29 free fermions in a polyomino of 13 squares

· A B C D E F
· G H · · · ·
· I J · · · ·
K L M · · · ·

A to M are unit squares. Spinless fermions fill the lowest 29 levels λₙ of the continuum −∇² in their union, which has hard walls. Bound each level and the total energy. What would spin change?

Bounds are rounded outwards (lower ones down, upper ones up). Gaps and percentages come from the printed bounds.

With area 13, the Li–Yau bound on the sum is 2π×29²/13 ≥ 406.4. Cutting the region into rectangles, and freeing each side that isn't entirely wall, lowers every level. A rectangle's levels are π² times the sum of (half-waves/length)² along x and y:

piece | size | hard on | levels/π²
AB | 2×1 | left, top | (1/4)² + (1/2)² = 5/16; (3/4)² + (1/2)² = 13/16; (5/4)² + (1/2)² = 29/16; (1/4)² + (3/2)² = 37/16; (3/4)² + (3/2)² = 45/16; too high: (7/4)² + (1/2)² = 53/16
CDEF | 4×1 | right, bottom, top | (1/8)² + 1 = 65/64; (3/8)² + 1 = 73/64; (5/8)² + 1 = 89/64; (7/8)² + 1 = 113/64; (9/8)² + 1 = 145/64; (11/8)² + 1 = 185/64; too high: (13/8)² + 1 = 233/64
GHIJ | 2×2 | left, right | (1/2)² + 0 = 1/4; (1/2)² + (1/2)² = 1/2; 1 + 0 = 1; (1/2)² + 1 = 5/4; 1 + (1/2)² = 5/4; 1 + 1 = 2; (3/2)² + 0 = 9/4; (1/2)² + (3/2)² = 5/2; (3/2)² + (1/2)² = 5/2; 1 + (3/2)² = 13/4; (3/2)² + 1 = 13/4; too high: 2² + 0 = 4
K | 1×1 | left, bottom, top | (1/2)² + 1 = 5/4; (3/2)² + 1 = 13/4; too high: (1/2)² + 2² = 17/4
LM | 2×1 | right, bottom | (1/4)² + (1/2)² = 5/16; (3/4)² + (1/2)² = 13/16; (5/4)² + (1/2)² = 29/16; (1/4)² + (3/2)² = 37/16; (3/4)² + (3/2)² = 45/16; too high: (7/4)² + (1/2)² = 53/16

Hard partitions raise every level:

piece | size | levels/π²
ABGHIJLM | 2×4 | (1/2)² + (1/4)² = 5/16; (1/2)² + (1/2)² = 1/2; (1/2)² + (3/4)² = 13/16; 1 + (1/4)² = 17/16; (1/2)² + 1 = 5/4; 1 + (1/2)² = 5/4; 1 + (3/4)² = 25/16; (1/2)² + (5/4)² = 29/16; 1 + 1 = 2; (3/2)² + (1/4)² = 37/16; (1/2)² + (3/2)² = 5/2; (3/2)² + (1/2)² = 5/2; 1 + (5/4)² = 41/16; (3/2)² + (3/4)² = 45/16; 1 + (3/2)² = 13/4; (3/2)² + 1 = 13/4; (1/2)² + (7/4)² = 53/16; (3/2)² + (5/4)² = 61/16; 1 + (7/4)² = 65/16; 2² + (1/4)² = 65/16; too high: (1/2)² + 2² = 17/4
CDEF | 4×1 | (1/4)² + 1 = 17/16; (1/2)² + 1 = 5/4; (3/4)² + 1 = 25/16; 1 + 1 = 2; (5/4)² + 1 = 41/16; (3/2)² + 1 = 13/4; (1/4)² + 2² = 65/16; (7/4)² + 1 = 65/16; too high: (1/2)² + 2² = 17/4
K | 1×1 | 1 + 1 = 2; too high: 1 + 2² = 5

Crouzeix–Raviart levels μₙ on triangles of diameter at most h give 1/λₙ ≤ 1/μₙ + (0.1893h)² (Liu). This proves λ₃₄ ≥ 42.1, which lets the Lehmann–Goerisch method turn 33 piecewise polynomial Ritz functions into lower bounds. Level by level, there are four lower bounds and two upper ones:

n | ≥ cut | ≥ enclosing 7×4 box | ≥ Liu | ≥ Lehmann | ≤ Ritz | ≤ partitioned
1 | 2.46 | 0.81 | 3.00 | 3.0135 | 3.0136 | 3.09
2 | 3.08 | 1.42 | 4.68 | 4.6999 | 4.7000 | 4.94
3 | 3.08 | 2.42 | 7.52 | 7.5552 | 7.5553 | 8.02
4 | 4.93 | 2.66 | 9.61 | 9.6790 | 9.6791 | 10.49
5 | 8.01 | 3.27 | 10.27 | 10.3325 | 10.3326 | 10.49
6 | 8.01 | 3.83 | 10.79 | 10.8609 | 10.8610 | 12.34
7 | 9.86 | 4.28 | 11.46 | 11.5262 | 11.5263 | 12.34
8 | 10.02 | 5.65 | 12.26 | 12.3279 | 12.3280 | 12.34
9 | 11.25 | 5.69 | 13.36 | 13.4404 | 13.4405 | 15.43
10 | 12.33 | 5.75 | 14.46 | 14.5446 | 14.5447 | 15.43
11 | 12.33 | 6.35 | 15.83 | 15.9217 | 15.9219 | 17.89
12 | 12.33 | 7.36 | 17.53 | 17.6555 | 17.6556 | 19.74
13 | 13.72 | 7.50 | 17.97 | 18.1052 | 18.1053 | 19.74
14 | 17.42 | 7.86 | 19.60 | 19.7392 | 19.7393 | 19.74
15 | 17.88 | 8.77 | 21.51 | 21.7108 | 21.7109 | 22.83
16 | 17.88 | 9.71 | 22.38 | 22.6245 | 22.6246 | 24.68
17 | 19.73 | 10.07 | 23.98 | 24.2558 | 24.2560 | 24.68
18 | 22.20 | 10.48 | 24.25 | 24.5035 | 24.5037 | 25.30
19 | 22.36 | 10.58 | 24.77 | 25.0087 | 25.0090 | 25.30
20 | 22.82 | 10.67 | 25.86 | 26.1295 | 26.1298 | 27.76
21 | 22.82 | 11.68 | 28.62 | 28.9290 | 28.9295 | 32.08
22 | 24.67 | 12.33 | 30.12 | 30.4968 | 30.4975 | 32.08
23 | 24.67 | 12.80 | 31.33 | 31.7205 | 31.7216 | 32.08
24 | 27.75 | 13.09 | 32.11 | 32.5813 | 32.5821 | 32.70
25 | 27.75 | 13.50 | 33.74 | 34.1836 | 34.1856 | 37.63
26 | 28.52 | 14.90 | 35.51 | 36.0230 | 36.0263 | 40.10
27 | 32.07 | 15.35 | 37.13 | 37.7799 | 37.7861 | 40.10
28 | 32.07 | 15.42 | 37.19 | 37.8627 | 37.8675 | 40.10
29 | 32.07 | 15.62 | 39.27 | 40.0187 | 40.0287 | 40.10

Below, bracketing sums the cut and partitioned columns, and the finer Liu row and the last row sum theirs. The other rows are separate runs. Rows with a polynomial degree use Lehmann–Goerisch and Ritz, on meshes that are plain or graded towards the re-entrant corners. Liu's totals are compared with the last upper bound.

method | size | total ≥ | total ≤ | gap/upper | time
bracketing | 5 and 3 pieces | 504 | 660 | 24% | –
Liu, h = 0.35 | 580 edges | 529.3 | – | 15% | 80 ms
Liu, h = 0.088 | 9808 edges | 616.1 | – | 1.1% | 1.7 s
degree 2 | 165 functions | no bound, as Ritz value 33 is 45.14 | 658.3 | – | 10 ms
degree 3 | 403 functions | no bound, as Ritz value 33 is 42.35 | 626.3 | – | 30 ms
degree 3, graded | 607 functions | no bound, as Ritz value 33 is 42.33 | 625.7 | – | 40 ms
degree 5, graded | 2351 functions | 623.230 | 623.263 | 0.0053% | 0.3 s

With spin ½, the 29 particles can share orbitals.

up, down | lower | upper | share of the polarized energy
28, 1 | 586.22 | 586.25 | 94%
27, 2 | 553.06 | 553.08 | 89%
26, 3 | 522.83 | 522.85 | 84%
25, 4 | 496.49 | 496.51 | 80%
24, 5 | 472.64 | 472.65 | 76%
23, 6 | 450.92 | 450.93 | 72%
22, 7 | 430.72 | 430.74 | 69%
21, 8 | 412.55 | 412.57 | 66%
20, 9 | 397.07 | 397.08 | 64%
19, 10 | 385.48 | 385.49 | 62%
18, 11 | 376.39 | 376.41 | 60%
17, 12 | 369.55 | 369.56 | 59%
16, 13 | 363.39 | 363.41 | 58%
15, 14 | 360.51 | 360.52 | 58%